The low levels of Li₂H₄⁹⁺ as a piece of the triangular lattice

Nuclei 1–6, of charges 3, 1, 1, 1, 1, 3, are fixed in the xy plane at (0,0), (1,1), (3,1), (5,1), (7,1) and (8,2), with x in units of 0.25 and y in units of 0.25√3. An electron in ℝ³, at distances r₁, …, r₆ from them, has H = −½Δ − 3/r₁ − 1/r₂ − 1/r₃ − 1/r₄ − 1/r₅ − 3/r₆ in atomic units. Which levels lie below −5.445, and in what order?

Bounds are rounded outwards (lower ones down, upper ones up). Gaps come from the printed bounds.

The point group C₂h makes the sites within {1,6}, {2,5} and {3,4} equivalent. Its 4 symmetry sectors are named here by a function that belongs to each, about the centroid, (s) being the invariant one. The second level of (s) is called 2(s). One s orbital on each of the 6 sites spans 3×(s) and 3×(x), and the 18 p orbitals span 6×(s), 6×(x), 3×(z) and 3×(xz).

The table gives the distances Rᵢⱼ and, from their unrounded values, the potential of the other charges Zⱼ and ⟨H⟩ (rounded up) in each nucleus's own 1s orbital.
site | to 1 | to 2 | to 3 | to 4 | to 5 | to 6 | Σ Zⱼ/Rᵢⱼ | 1s energy
1 | 0 | 0.5 | 0.866 | 1.32 | 1.80 | 2.18 | 5.84 | −10.0
2 | 0.5 | 0 | 0.5 | 1 | 1.5 | 1.80 | 11.3 | −6.93
3 | 0.866 | 0.5 | 0 | 0.5 | 1 | 1.32 | 10.7 | −7.23

By Birman–Schwinger, the levels below −(3.3)²/2 are as many as the eigenvalues above 3.3 of Σ ZᵢPᵢₙ/n, where Zᵢ is site i's charge and Pᵢₙ projects on its shell n of Sturmians (hydrogen orbitals with exponent 3.3) in the inner product of −½Δ + 5.445. Past shell N, replacing 1/n by 0 can only lower that count, and by 1/(N+1) only raise it. The larger count is finite once 10/(N+1) < 3.3, from N = 3 on. Interval arithmetic gives these numbers of levels in each sector, and of states in all:
N | (s) | (x) | (z) | others | states | time
2 | ≥1 | ≥1 | ≥0 | ≥0 | ≥2 | 7 ms
3 | 2–4 | 1–4 | 0–1 | 0–1 | 3–10 | 20 ms
4 | 2–3 | 2–3 | 1 | 0 | 5–7 | 20 ms
6 | 2 | 2 | 1 | 0 | 5 | 50 ms
So exactly 5 states, not counting spin, lie below −5.445.

Moving the exponent from 3.3 until a count changes encloses each level E.
level | N=4 (80 ms) | N=8 (0.3 s) | N=12 (2.9 s) | functions | last gap/(−E)
1(s) | [−11.8, −9.7] | [−11.01, −10.73] | [−10.937, −10.852] | 1092 | 0.8%
2(s) | [−8.72, −6.13] | [−8.06, −7.67] | [−7.97, −7.84] | 1092 | 2%
1(x) | [−11.6, −8.5] | [−10.59, −10.16] | [−10.49, −10.35] | 1092 | 1%
2(x) | [−6.73, −5.61] | [−6.293, −6.197] | [−6.269, −6.243] | 1092 | 0.4%
1(z) | [−6.18, −5.49] | [−6.021, −5.987] | [−6.0146, −6.0089] | 858 | 0.09%
Of 8 pairs of levels in different sectors, these columns order 3, 8 and 8. N = 12 proves 1(s) < 1(x) < 2(s) < 2(x) < 1(z).

The first excitation, to 1(x), costs between 0.362 and 0.587.

With all lengths times 0.5, N = 12 gives 1(s) in [−17.037, −17.012], 1(x) in [−13.925, −13.865], 2(s) in [−7.987, −7.935], 2(x) in [−8.5011, −8.4966] and 1(z) in [−8.3579, −8.3551]. So on the way 2(s) crosses 2(x) and 2(s) crosses 1(z).